Six pairs in 12 levels of a triaxial oscillator, with a separable coupling

A grain has 12 twofold levels at ε₁, …, ε₁₂ = 0, 2, 4, 5, 6, 6, 7, 8, 8, 9, 10, 11. With b_i† creating a pair in level i and n_i = b_i†b_i = 0 or 1, H = Σ 2ε_i n_i − Σ G_ij b_i†b_j, where G_ij = 0.8·ij/144. Bound the lowest energy E of 12 electrons that are all paired (924 states).

Bounds are rounded outwards (lower ones down, upper ones up). Gaps come from the printed numbers.

The best single filling of six levels gives E ≤ 46 − 91/180 ≤ 45.495. Second-order perturbation theory lowers that by 0.233²/1.93 + 0.3²/3.75 + 0.194²/1.87 + 0.333²/5.64 + … (36 terms) ≈ 0.275, to 45.220, which the bounds below show to be over E. ⟨H⟩ is linear in the positive matrix P_ij = ⟨b_i†b_j⟩ of trace 6, and a single pair's energies are ≥ −0.01, 3.96, 7.91, 9.81, …, so E ≥ 6·(−0.01) = −0.06. Yang's cap of 6·7/12 = 7/2 on P's eigenvalues gives E ≥ (7/2)·(−0.01) + (5/2)·3.96 ≥ 9.86.

Projected BCS gives E ≤ 44.933 and diagonalization gives E ≤ 44.919, a gain of 0.576 on the single filling, and gaps are shares of that. Minimizing ⟨H⟩ under more and more conditions that every state obeys (⪰ 0 marks a Gram matrix) gives lower bounds:
(1) P ⪰ 0, ⟨n_i⟩ ≤ 1 and Σ⟨n_i⟩ = 6 (78 moments, 40 ms): E ≥ 41.455, gap 601%. This optimum has |P(1,2)| = 1.00, above √((1 − ⟨n₁⟩)(1 − ⟨n₂⟩)) = √((1 − 1.00)(1 − 1.00)), which (2) forbids.
(2) Holes, ⟨b_i b_j†⟩ ⪰ 0 (78 moments, 40 ms): E ≥ 44.825, gap 16%.
(3) Positive density matrices for all 66 sets of two levels (144 moments, 0.2 s): E ≥ 44.825, no gain to these digits.
(4) ⟨n_i n_j⟩ ⪰ 0 and Σ_j ⟨n_i n_j⟩ = 6⟨n_i⟩ (144 moments, 0.2 s): E ≥ 44.898, gap 3.6%.
(5) The 24 matrices ⟨m b_i†b_j + (1 − m) b_j b_i†⟩ ⪰ 0, with m = n_k or 1 − n_k and i, j ≠ k (144 moments, 0.3 s): E ≥ 44.898, no gain to these digits.
(6) Both halves of (5) separately, with Σ_(k≠i,j) ⟨n_k b_i†b_j⟩ = 5 P_ij for i ≠ j (804 moments, 0.9 s): E ≥ 44.901, gap 3.1%.
At (5), dropping (2) gives 44.895, (3) gives 44.825 and (4) gives 44.853.

Some of the moments at some of these optima (uncertified), beside the trial states':
optimum | (1) | (2) | (4) | (6) | projected BCS | diagonalization
⟨n₁⟩ | 1.00 | 1.00 | 1.00 | 1.00 | 1.00 | 1.00
⟨n₃⟩ | 1.00 | 0.99 | 0.99 | 0.99 | 0.99 | 0.99
⟨n₄⟩ | 1.00 | 0.96 | 0.98 | 0.98 | 0.98 | 0.98
⟨n₅⟩ | 0.59 | 0.81 | 0.88 | 0.88 | 0.90 | 0.89
⟨n₆⟩ | 0.85 | 0.80 | 0.87 | 0.87 | 0.88 | 0.88
⟨n₇⟩ | 0.18 | 0.20 | 0.11 | 0.11 | 0.10 | 0.10
⟨n₈⟩ | 0.09 | 0.06 | 0.04 | 0.04 | 0.04 | 0.04
⟨n₉⟩ | 0.11 | 0.08 | 0.05 | 0.05 | 0.05 | 0.05
⟨n₁₀⟩ | 0.07 | 0.05 | 0.03 | 0.03 | 0.03 | 0.03
⟨n₁₂⟩ | 0.04 | 0.02 | 0.02 | 0.02 | 0.02 | 0.02
P(6,1) | 0.92 | 0.01 | 0.004 | 0.004 | 0.004 | 0.004
P(6,5) | 0.71 | 0.20 | 0.11 | 0.11 | 0.11 | 0.10
P(6,7) | 0.39 | 0.31 | 0.22 | 0.22 | 0.20 | 0.21
P(6,8) | 0.28 | 0.18 | 0.14 | 0.14 | 0.13 | 0.14
P(6,12) | 0.19 | 0.11 | 0.09 | 0.09 | 0.08 | 0.09
P's top eigenvalue | 6.00 | 1.54 | 1.31 | 1.31 | 1.28 | 1.29

In all, E is 44.901 to 44.919, with the lower bound from step (6), whose own certificate isn't printed. Other sectors are bounded by separate runs of step (6) and of the trial states. A single electron added to level 7 blocks it and brings ε = 7, for an energy of 52.124 to 52.130, while 6 pairs have 44.901 to 44.919 and 7 have 58.256 to 58.292. The first minus the mean of the other two, an odd–even difference, is 0.518 to 0.552, so an unpaired electron in this level costs energy.